Saturation field of competing exchange on the rhombohedral lattice, J = (0.6, −1)

Spins 1/2 sit on the infinite rhombohedral lattice (triangular layers in ABC stacking). Its 3D cell has one site (A), and A(1,−1,0) is A shifted by (1,−1,0) cells. Each cell's six bonds form two symmetry classes:
class 1, J₁ = 0.6: A–A(1,−1,0), A–A(1,0,1), A–A(0,1,1) (in a layer, making sheets)
class 2, J₂ = −1: A–A(1,0,0), A–A(0,1,0), A–A(0,0,1) (between layers, making a connected net)
H = Σ J Sᵢ·Sⱼ − h Σ Sᶻᵢ counts each bond once, with ħ = 1. Bound h*, the least h at which the fully polarized state is a ground state.

Bounds are rounded outwards (lower ones down, upper ones up), and a tiny safety margin can shift even round values. Gaps and percentages come from the printed bounds.

Let p₁, p₂ average the singlet projector Π = 1/4 − S·S by class, and n average ν = 1/2 − Sᶻ. A cell's energy exceeds the polarized state's by −1.8 p₁ + 3p₂ + hn. Since 0 ≤ Πᵢⱼ ≤ νᵢ + νⱼ, and the antiferromagnetic couplings sum to 3.6 at A, h* ≤ 3.6.

Give a magnon, or one flipped spin, the amplitudes u = 1 on A, changing sign with each step along the third axis. A bond's Π is then (Δu)²/2, and by class Σ(Δu)² is 2 × 2² = 8 and 4. So h* ≥ (0.6 × 8 − 4)/(2 × 1) = 2/5 = 0.4.

Each of these optimized states lies below the polarized one for h under its entry, by interval arithmetic.
state | h* ≥
one magnon, with Bloch phases (21°, 40°, 92°) per cell | 0.533
14 unentangled spins, repeated by (2,1,1) (2,−3,−1) (1,0,2), with n = 0.05 | 0.488
one 14-site cluster, repeated by (2,1,1) (2,−3,−1) (1,0,2), with n = 0.08 | 0.489
one 14-site cluster joined by three 4-site gates, repeated by (2,1,1) (2,−3,−1) (1,0,2), with n = 0.09 | 0.491
A search for compact bound states of two, three or four magnons found none that beats one magnon.

Spread the coefficients of −1.8 p₁ + 3p₂ + hn over a cluster to make an operator W, perhaps with added terms whose weights cancel over equivalent places. If W ≥ 0, then summing its symmetry copies shows that no state lies below the polarized one, so h* ≤ h. Here are six of 50 clusters tried with tuned weights, each the best trade-off of bound and simplicity in its size range, except V, picked as a weaker contrast:
I, a tetrahedron: A, A(1,0,0), A(0,1,0), A(0,0,−1)
II, a triangle with four of its 22 neighbours: A, A(1,0,0), A(0,0,−1), A(0,1,0), A(1,−1,−1), A(−1,1,0), A(0,1,1)
III, a triangle with five of its 22 neighbours: A, A(1,0,0), A(0,0,−1), A(0,1,0), A(1,−1,0), A(0,−1,−1), A(1,0,1), A(−1,0,−1)
IV, a triangle with nine of its 22 neighbours: A, A(1,0,0), A(0,0,−1), A(0,1,0), A(1,−1,−1), A(1,0,−1), A(1,−1,0), A(0,−1,−1), A(1,0,1), A(−1,0,−1), A(−1,1,0), A(0,1,1)
V, a class-1 triangle with nine of its 22 neighbours: A, A(1,−1,0), A(0,−1,−1), A(1,0,0), A(0,0,−1), A(1,−1,−1), A(1,0,1), A(−1,0,−1), A(1,−2,−1), A(0,1,0), A(2,−1,0), A(0,−1,−2)
VI, a triangle with eleven of its 22 neighbours: A, A(1,0,0), A(0,0,−1), A(0,1,0), A(1,−1,−1), A(1,0,−1), A(1,−1,0), A(0,−1,−1), A(1,0,1), A(−1,0,−1), A(−1,1,0), A(0,1,1), A(1,1,1), A(−1,1,−1)
The table has the best h at which a search by Newton's method certified each, to 0.001, with the number of free weights in brackets.
cluster | sites | equal weights | tuned weights | added pair terms | added three-site terms | gap relative to 0.533 | seconds
I | 4 | 1.601 | 0.978 (1) | none free | none free | 83% | 0.3
II | 7 | 2.385 | 0.910 (10) | 0.902 (24) | 0.900 (63) | 69% | 2
III | 8 | 1.790 | 0.882 (12) | 0.864 (32) | 0.823 (101) | 54% | 5
IV | 12 | 1.794 | 0.820 (23) | 0.804 (79) | not run | 51% | 45
V | 12 | 0.986 | 0.826 (3) | 0.803 (9) | not run | 51% | 9
VI | 14 | 1.613 | 0.815 (28) | not run | not run | 53% | 45

At h = 0.83, number the sites of V from 1 to 12 and share out these weights evenly:
Π, class 1, total −1.8: −0.66 over 1–2, 1–3, 2–3, 4–5, 4–6, 5–6; −1.14 over 1–7, 1–8, 2–7, 2–9, 3–8, 3–9, 4–10, 4–11, 5–10, 5–12, 6–11, 6–12
Π, class 2, total 3: 2.07 over 1–4, 1–5, 2–4, 2–6, 3–5, 3–6; 0.93 over 1–10, 2–11, 3–12, 4–7, 5–8, 6–9
ν, total 0.83: 0.46 over 1, 2, 3, 4, 5, 6; 0.37 over 7, 8, 9, 10, 11, 12
With 1 to 6 flipped spins, W's lowest levels are 0.0042, 0.00072, 0.0075, 0.024, 0.051, 0.089, and no other sector of flipped spins goes below the least of them. Interval Cholesky factorization proves W ≥ 0.00072 outside the polarized state, where it vanishes, so h* ≤ 0.83. The table's 0.826 comes from a separate certificate at that h, with the weights tuned to seven decimals.

The best upper bound is the table's entry for V with added pair terms, whose certificate isn't printed. So 0.533 ≤ h* ≤ 0.803. Cluster V closes 91% of the distance from 3.6 to 0.533. No state tried beats the single magnon's 0.533, but the bounds leave room for one.